Boundary terms in a cluster bound for the t–J model on a branched chain with five sites per cell at n = 1/2

Spin-½ electrons move on an infinite one-dimensional lattice with sites A, B, C, D and E in each cell, and the operators c are projected so that no site is doubly occupied. Each cell's bonds, with the far end's cell offset in brackets, are of three types:
  α: A–D, D–A(1)
  β: A–E
  γ: B–E, C–E
Coordination numbers are 3 for A and E, 1 for B and C, and 2 for D.

  H = Σ_bonds [−t T_ij + J(S_i·S_j − (1/4) n_i n_j)],

with T_ij = Σ_σ (c†_iσ c_jσ + h.c.), n_i = n_i↑ + n_i↓ and S_i the spin at i. Here t = 1 and J = 0.4. There are n = 1/2 electrons per site, or 5/2 per cell, and e is the ground-state energy per site.

Take the cluster A0 D0 A1 B1 C1 D1 E1, with sites numbered 1 to 7 in that order. Sites are named by position, so B1 is site B of cell 1. Which equalities between the means of equivalent operators raise its lower bound on e most, starting from equal weights?

Bounds are rounded outwards (lower ones down, upper ones up). Gaps and percentages come from the printed numbers.

Averaging a ground state over the lattice's symmetries keeps its energy and gives equivalent terms equal means. The equivalent sites are B ~ C. So if a cluster operator h has the same total coefficient, for each type of term, as one cell of H − μ Σ n_i, then 5e − 2.5μ = ⟨h⟩, which is at least the lowest level λ of h over all sectors of particle number and Sᶻ. Each bound has its own best μ, and a cluster's means refer to a mixture of the lowest states of h with the right density. The cluster has the bonds α 12 23 36, β 37, γ 47 57. Equal weights give
  h = −(2/3)(T_12 + T_23 + T_36) − (T_37 + T_47 + T_57) + (4/15)(S_1·S_2 + S_2·S_3 + S_3·S_6) − (1/15)(n_1 n_2 + n_2 n_3 + n_3 n_6) + 0.4(S_3·S_7 + S_4·S_7 + S_5·S_7) − 0.1(n_3 n_7 + n_4 n_7 + n_5 n_7) − μ[0.5(n_1 + n_2 + n_3 + n_6) + (n_4 + n_5 + n_7)],
and e ≥ −0.6841 at μ ≈ −0.17. The largest sector has 210 states. Some of the means that should agree are (uncertified)
  T_12 0.889, T_23 0.421, T_36 0.719;
  S_1·S_2 −0.023, S_2·S_3 −0.096, S_3·S_6 −0.044;
  n_1 n_2 0.056, n_2 n_3 0.248, n_3 n_6 0.122;
  n_1 0.481, n_3 0.543;
  n_2 0.523, n_6 0.448.

Upper bounds come from trial states. Uncorrelated sites, filled at random, have energy −0.025. A Fermi sea with one fixed spin direction on each site (a net spin of 0.25 per site) gives e ≤ −0.5754. Matrix-product states of bond dimension 16, 40 and 100 give e ≤ −0.6345, −0.6415 and −0.6427. A gap is the distance from a lower bound to −0.6427, relative to the energy −0.025 + 0.6427 = 0.6177 gained over the uncorrelated sites.

If operators F and G are equivalent in the lattice, a multiple of F − G may be added to h, and the best one forces ⟨F⟩ = ⟨G⟩. Below, operators are averaged over the permutations generated by (4 5). We write S_ij = ½ c†_i σ c_j + h.c. (σ being the Pauli matrices). For the five types of operator whose means disagree most, among simple ones on up to three orbitals, imposing just the most violated relation gives
  T_12 − T_23, with mean 0.468: e ≥ −0.6676;
  n_3 T_12 − n_1 T_23, with mean 0.271: e ≥ −0.6742;
  n_2 n_3 − n_1 n_2, with mean 0.192: e ≥ −0.6749;
  n_2 T_36 − n_6 T_23, with mean 0.187: e ≥ −0.6790;
  n_7 T_36 − n_7 T_23, with mean 0.164: e ≥ −0.6788.
Each step below makes such trials and keeps the best, reoptimizing all coefficients. An arrow is a translation, and ~ another symmetry.
step | F | G | their sites | ⟨F⟩, ⟨G⟩ before | both after | lower bound | its rise as a share of the starting gap
1 | T_12 | T_23 | A0 D0 ~ D0 A1 | 0.889, 0.421 | 0.661 | −0.6676 | 40%
2 | n_2 T_67 | n_6 T_27 | D0 D1 E1 ~ D1 D0 E1 | 0.120, 0.029 | 0.068 | −0.6668 | 1.9%
3 | T_12 | T_36 | A0 D0 → A1 D1 | 0.664, 0.602 | 0.644 | −0.6660 | 1.9%
4 | S_1·S_23 | S_3·S_12 | A0 D0 A1 ~ A1 A0 D0 | −0.140, −0.179 | −0.176 | −0.6656 | 1.0%
5 | n_2 T_47 | n_6 T_47 | D0 B1 E1 ~ D1 B1 E1 | 0.337, 0.296 | 0.321 | −0.6652 | 1.0%
6 | S_7·S_23 | S_7·S_36 | E1 D0 A1 ~ E1 A1 D1 | −0.058, −0.082 | −0.066 | −0.6650 | 0.5%
7 | S_1·S_2 | S_3·S_6 | A0 D0 → A1 D1 | −0.083, −0.089 | −0.087 | −0.6649 | 0.2%
8 | S_3·S_24 | S_3·S_46 | A1 D0 B1 ~ A1 B1 D1 | −0.083, −0.088 | −0.085 | −0.6648 | 0.2%
9 | S_6·S_27 | S_2·S_67 | D1 D0 E1 ~ D0 D1 E1 | −0.049, −0.056 | −0.052 | −0.6648 | 0%

Steps 2, 4, 5, 6, 8 and 9 bring in operators that h did not contain. Rounded to three decimals, the final certificate, at μ = −0.218, adds to h
  0.246(T_12 − T_23) + 0.036(n_2 T_67 − n_6 T_27) + 0.12(T_12 − T_36) + 0.084(S_1·S_23 − S_3·S_12) + 0.155(n_2 T_47 − n_6 T_47) + 0.084(S_7·S_23 − S_7·S_36) + 0.093(S_1·S_2 − S_3·S_6) + 0.122(S_3·S_24 − S_3·S_46) + 0.086(S_6·S_27 − S_2·S_67).
With 0, 1, 2, … electrons the lowest levels are about 0.00, −1.75, −2.66, −2.779, −2.779, −2.68, −1.79, −0.30. The proved minimum gives e ≥ [−2.7788 − 0.218 × 2.5]/5 ≥ −0.6648.

Optimizing the weights of H's terms imposes 8 relations and gives −0.6650. Whole families add to that:
family | more relations | lower bound | share of that gap closed
+ S_k·S_ij | 15 | −0.6646 | 1.8%
+ n_k S_i·S_j | 15 | −0.6647 | 1.3%
+ n_k T_ij | 15 | −0.6648 | 0.9%
+ S_i·S_j | 2 | −0.6649 | 0.4%
+ T_ij | 2 | −0.6649 | 0.4%
+ the families on up to two orbitals together | 6 | −0.6649 | 0.4%
+ the families on up to three orbitals together | 55 | −0.6643 | 3.1%
The single families' largest mismatches at the optimized weights are S_2·S_47 0.001 against S_6·S_47 −0.010; n_6 S_2·S_7 0.002 against n_2 S_6·S_7 −0.003; n_7 T_46 0.004 against n_7 T_24 −0.004; S_2·S_7 −0.010 against S_6·S_7 −0.019; T_46 0.038 against T_24 0.027.
The families n_i n_j and n_k n_i n_j, with six relations in all, gain next to nothing alone and have no row. The last row took 0.8 s from a warm start, and the nine chosen relations reach 97% of its gain over their starting point.

The gap 0.0216 of the best bound splits among the terms of H by the difference of their uncertified means:
term | coefficient per site | mean in the bound | in the best trial state | part of the gap
T_ij on α bonds | −0.4 | 0.6398 | 0.5789 | 0.0244
S_i·S_j on α bonds | 0.16 | −0.0904 | −0.0628 | 0.0044
n_i n_j on α bonds | −0.04 | 0.1656 | 0.1853 | −0.0008
T_ij on β bonds | −0.2 | 0.4425 | 0.4599 | −0.0035
S_i·S_j on β bonds | 0.08 | −0.0585 | −0.0820 | −0.0019
T_ij on γ bonds | −0.4 | 0.6633 | 0.6653 | −0.0008
Three smaller terms, not listed, make up −0.0003. These approximate parts add up to 0.0215.

Result: −0.6643 ≤ e ≤ −0.6427, a gap of 3.5%. The lower bound comes from adding the families on up to three orbitals together, by a separate certificate that is not shown. The best mean-field energy found, −0.5754, is too high by 0.0673 to 0.0889.